Making a bootstrap see the offset charge of two capacitively coupled Josephson junctions

Superconducting islands 1 and 2 and the ground, 0, are joined by the junctions 1–0 and 1–2. A junction of the default area, 1, has capacitance C and Josephson energy 1, in units of e²/2C. A further capacitance 2C joins each of 1–0 and 2–0. H = 4(n − g)ᵀc⁻¹(n − g) + V, where c is the capacitance matrix in units of C, nⱼ = −i ∂/∂φⱼ counts Cooper pairs, with no cut-off, the offset charges are g = (0.2, 0.75), and
  V = −cos φ₁ − cos(φ₁ − φ₂).
Bound the ground energy E₀.

Bounds, including those on the charging energy, ε and the shift, are rounded outwards (lower ones down, upper ones up). Gaps and percentages come from the printed numbers.

Here c = [4, −1; −1, 3], so the charging energy at g = 0 is (12n₁² + 8n₁n₂ + 16n₂²)/11. With the offsets it is (300n₁² + 200n₁n₂ + 400n₂² − 270n₁ − 640n₂ + 267)/275. With uⱼ = exp(iφⱼ), n − g has the same commutators as n, so squares alone can't prove more than the ground energy at g = 0. But charges are integers, which makes each of these products P nonnegative:
  n₁(n₁ − 1), n₂(n₂ − 1), (n₁ + n₂)(n₁ + n₂ − 1), (n₁ − n₂)(n₁ − n₂ + 1)

Subtracting
  0.2n₂(n₂ − 1)
leaves the charging energy (300n₁² + 200n₁n₂ + 345n₂² − 270n₁ − 585n₂ + 267)/275, which is at least 0.0352 for all real n. Its offset can only raise the energy, so E₀ ≥ 0.0352 + min ε, where ε is the local energy of any exp F under (60n₁² + 40n₁n₂ + 69n₂²)/55 + V. Take
  F = 0.45 cos φ₁ + 0.36 cos(φ₁ − φ₂)
  ∂₁F = −0.45 sin φ₁ − 0.36 sin(φ₁ − φ₂)
  ∂₂F = 0.36 sin(φ₁ − φ₂)
  ε = (−59211 − 140000 cos φ₁ − 32400 cos φ₂ + 30375 cos 2φ₁ − 114800 cos(φ₁ − φ₂) + 32400 cos(2φ₁ − φ₂) + 28836 cos(2φ₁ − 2φ₂))/275000
A sum of squares proves ε ≥ −0.99, so E₀ ≥ −0.9548. With more harmonics,
  F = 0.64 cos φ₁ + 0.12 cos φ₂ − 0.03 cos 2φ₁ + 0.46 cos(φ₁ − φ₂) − 0.02 cos(2φ₁ − φ₂) − 0.02 cos(2φ₁ − 2φ₂)
  ε = (−112130 − 79070 cos φ₁ − 18596 cos φ₂ + 25788 cos 2φ₁ + 13200 cos(φ₁ + φ₂) − 63392 cos(φ₁ − φ₂) + 2004 cos 2φ₂ − 11520 cos 3φ₁ − 720 cos(2φ₁ + φ₂) + 37876 cos(2φ₁ − φ₂) + 18644 cos(φ₁ − 2φ₂) + 540 cos 4φ₁ − 11920 cos(3φ₁ − φ₂) + 11133 cos(2φ₁ − 2φ₂) + 600 cos(4φ₁ − φ₂) − 11054 cos(3φ₁ − 2φ₂) − 1176 cos(2φ₁ − 3φ₂) + 709 cos(4φ₁ − 2φ₂) − 8188 cos(3φ₁ − 3φ₂) + 516 cos(4φ₁ − 3φ₂) + 356 cos(4φ₁ − 4φ₂))/275000
Now ε ≥ −0.76, so E₀ ≥ −0.7248. On the charge states (−1, 1), (0, 0), (0, 1), (1, 0), (1, 1),
  H = [397/275, −0.5, −0.5, 0, 0; −0.5, 267/275, 0, −0.5, 0; −0.5, 0, 27/275, −0.5, −0.5; 0, −0.5, −0.5, 1.08, 0; 0, 0, −0.5, 0, 257/275],
and the vector (0.33, 0.26, 1, 0.41, 0.36) gives E₀ ≤ −0.45.

Level L imposes ⟨O†O⟩ ≥ 0 on products of up to L of V's exponentials, or up to L − 1 and one charge, and ⟨O†PO⟩ ≥ 0 on products of up to L − 1. The duals are checked exactly. The gap is the distance to the best upper bound, relative to the shift E₀(g) − E₀(0) ≈ 0.0433.

L | free moments | lower bound without P | with P | gap | seconds
1 | 15 | −0.833 | −0.823 | 5.6 | 0.02
2 | 67 | −0.645 | −0.607 | 0.64 | 0.08
3 | 167 | −0.62548 | −0.58278 | 0.077 | 1
4 | 315 | −0.62305 | −0.57985 | 0.0092 | 13

A trial state with all |nⱼ| ≤ 15 gives E₀ ≤ −0.57945. At g = 0, the last bound without P and a similar trial state put E₀(0) in [−0.62305, −0.62274], so the shift lies in [0.04289, 0.04360]. At level 2 the heaviest term with P is about 0.54 O†PO, with P = n₂(n₂ − 1) and O ≈ 1 − 0.2u₁ + 0.2u₁⁻¹ − 0.1u₁u₂⁻¹ − 0.2u₁⁻¹u₂, rounded to tenths and without any smaller terms.

kept at level 3 (selected cases) | lower bound | part of the full gain
no P | −0.62548 | 0%
only ⟨P⟩ ≥ 0 | −0.61996 | 12.9%
⟨O†PO⟩ with up to one exponential | −0.58886 | 85.8%
only single islands' P | −0.58278 | 100%
only P = n₁(n₁ − 1) | −0.61808 | 17.3%
only P = n₂(n₂ − 1) | −0.58365 | 98.0%
only P = (n₁ + n₂)(n₁ + n₂ − 1) | −0.62513 | 0.8%
everything | −0.58278 | 100%

The last optimum without P has ⟨n⟩ = g, and its least ⟨P⟩ is ⟨n₂(n₂ − 1)⟩ = −0.055, which no integer charge allows.

As the first offset varies, with the products P shifted to follow it:

g₁ | E₀, from level 3 and a trial state
0 | [−0.5790, −0.5760]
0.4 | [−0.5703, −0.5675]
0.6 | [−0.5581, −0.5560]
0.8 | [−0.5643, −0.5615]